Twelve impenetrable particles of unequal masses

Point particles of masses 3, 1, 3, 1, 1, 3, 1, 3, 1, 3, 1 and 3 keep that order in a hard box of length 1. H = −Σ(1/mᵢ)∂ᵢ², and ψ vanishes at every contact, so this is a billiard in a 12-simplex. Bound its ground energy E, in units of π².

Bounds are rounded outwards (lower ones down, upper ones up). Percentages come from the printed bounds.

Equal masses m are free fermions with E = 650/m, and adding mass lowers E, so 650/3 ≤ E ≤ 650.

Let s₀, …, s₁₂ be the gaps. Their product φ is positive, and its local energy Hφ/φ, whose minimum is a lower bound (Barta), is 2/(3s₀s₁) + 2/(s₁s₂) + 2/(3s₂s₃) + 2/(s₃s₄) + 2/(s₄s₅) + 2/(3s₅s₆) + 2/(s₆s₇) + 2/(3s₇s₈) + 2/(s₈s₉) + 2/(3s₉s₁₀) + 2/(s₁₀s₁₁) + 2/(3s₁₁s₁₂). Apply AM–GM with the weights (5, 7, 3, 7, 7, 3, 8, 3, 8, 3, 7, 5)/66. The resulting monomial is least at s = (5, 12, 10, 10, 14, 10, 11, 11, 11, 11, 10, 12, 5)/132, so π²E ≥ 8×66³/(5¹⁰·7²⁸·8¹⁶·9¹²·10⁴⁰·11⁴⁴·12²⁴·14¹⁴·15¹⁰)^(1/66), or E ≥ 249.1.

Dropping the kinetic energy of every (k + 1)-th particle turns it into a wall that may stand anywhere. A block between walls costs e/length², and by Hölder the blocks together cost at least (Σ∛e)³. Unequal blocks are triangles and tetrahedra, certified by finite elements. Their e and all cube roots are rounded down.

k | frozen particles | blocks' masses and e | cost
1 | 1, 3, 5, 7, 9, 11 | (1) 1; (1) 1; (3) 1/3; (3) 1/3; (3) 1/3; (3) 1/3 | (1 + 1 + 0.693 + 0.693 + 0.693 + 0.693)³ ≥ 108.6
1 | 2, 4, 6, 8, 10, 12 | (3) 1/3; (3) 1/3; (1) 1; (1) 1; (1) 1; (1) 1 | (0.693 + 0.693 + 1 + 1 + 1 + 1)³ ≥ 156.2
2 | 1, 4, 7, 10 | (1, 3) 3.111; (1, 3) 3.111; (3, 1) 3.111; (1, 3) 3.111 | (1.459 + 1.459 + 1.459 + 1.459)³ ≥ 198.7
2 | 2, 5, 8, 11 | (3) 1/3; (3, 1) 3.111; (3, 1) 3.111; (1, 3) 3.111; (3) 1/3 | (0.693 + 1.459 + 1.459 + 1.459 + 0.693)³ ≥ 191.4
2 | 3, 6, 9, 12 | (3, 1) 3.111; (1, 1) 5; (1, 3) 3.111; (3, 1) 3.111 | (1.459 + 1.709 + 1.459 + 1.459)³ ≥ 225.4
3 | 1, 5, 9 | (1, 3, 1) 10.83; (3, 1, 3) 7.028; (3, 1, 3) 7.028 | (2.212 + 1.915 + 1.915)³ ≥ 220.5
3 | 2, 6, 10 | (3) 1/3; (3, 1, 1) 10.12; (1, 3, 1) 10.83; (1, 3) 3.111 | (0.693 + 2.163 + 2.212 + 1.459)³ ≥ 278.0
3 | 3, 7, 11 | (3, 1) 3.111; (1, 1, 3) 10.12; (3, 1, 3) 7.028; (3) 1/3 | (1.459 + 2.163 + 1.915 + 0.693)³ ≥ 241.8
3 | 4, 8, 12 | (3, 1, 3) 7.028; (1, 3, 1) 10.83; (1, 3, 1) 10.83 | (1.915 + 2.212 + 2.212)³ ≥ 254.7

Each particle moves in k of its k + 1 rows, so E ≥ 108.6 + 156.2 ≥ 264.8, E ≥ (198.7 + 191.4 + 225.4)/2 ≥ 307.7 and E ≥ (220.5 + 278.0 + 241.8 + 254.7)/3 ≥ 331.6. From above, try Πsᵃ, with a power a for each gap.

gap | adjacent Σ1/m | a | Σ(1/m)/(2a − 1) | mean s
s₀ | 1/3 | 1 | 1/3 | 3/50.5 = 0.059
s₁ | 1/3 + 1 = 4/3 | 3/2 | 2/3 | 4/50.5 = 0.079
s₂ | 1 + 1/3 = 4/3 | 3/2 | 2/3 | 4/50.5 = 0.079
s₃ | 1/3 + 1 = 4/3 | 3/2 | 2/3 | 4/50.5 = 0.079
s₄ | 1 + 1 = 2 | 7/4 | 4/5 | 4.5/50.5 = 0.089
s₅ | 1 + 1/3 = 4/3 | 3/2 | 2/3 | 4/50.5 = 0.079
s₆ | 1/3 + 1 = 4/3 | 3/2 | 2/3 | 4/50.5 = 0.079
s₇ | 1 + 1/3 = 4/3 | 3/2 | 2/3 | 4/50.5 = 0.079
s₈ | 1/3 + 1 = 4/3 | 3/2 | 2/3 | 4/50.5 = 0.079
s₉ | 1 + 1/3 = 4/3 | 3/2 | 2/3 | 4/50.5 = 0.079
s₁₀ | 1/3 + 1 = 4/3 | 3/2 | 2/3 | 4/50.5 = 0.079
s₁₁ | 1 + 1/3 = 4/3 | 3/2 | 2/3 | 4/50.5 = 0.079
s₁₂ | 1/3 | 1 | 1/3 | 3/50.5 = 0.059

With Σ(2a + 1) = 50.5 and the fourth column's sum, Dirichlet's integral gives π²E ≤ 49.5×48.5×(122/15)/4. A polynomial factor improves on it:

degree | terms | E ≤ | excess over 331.6 | time
0 | 1 | 494.7 | 49% | 8 ms
1 | 13 | 490.9 | 48% | 9 ms
2 | 91 | 452.5 | 36% | 20 ms
3 | 455 | 442.1 | 33% | 0.9 s

So 331.6 ≤ E ≤ 442.1, where the lower bound is that of k = 3. The last trial state has the mean gaps (0.052, 0.080, 0.080, 0.081, 0.093, 0.081, 0.080, 0.080, 0.080, 0.080, 0.080, 0.080, 0.052), which as rounded add up to 0.999.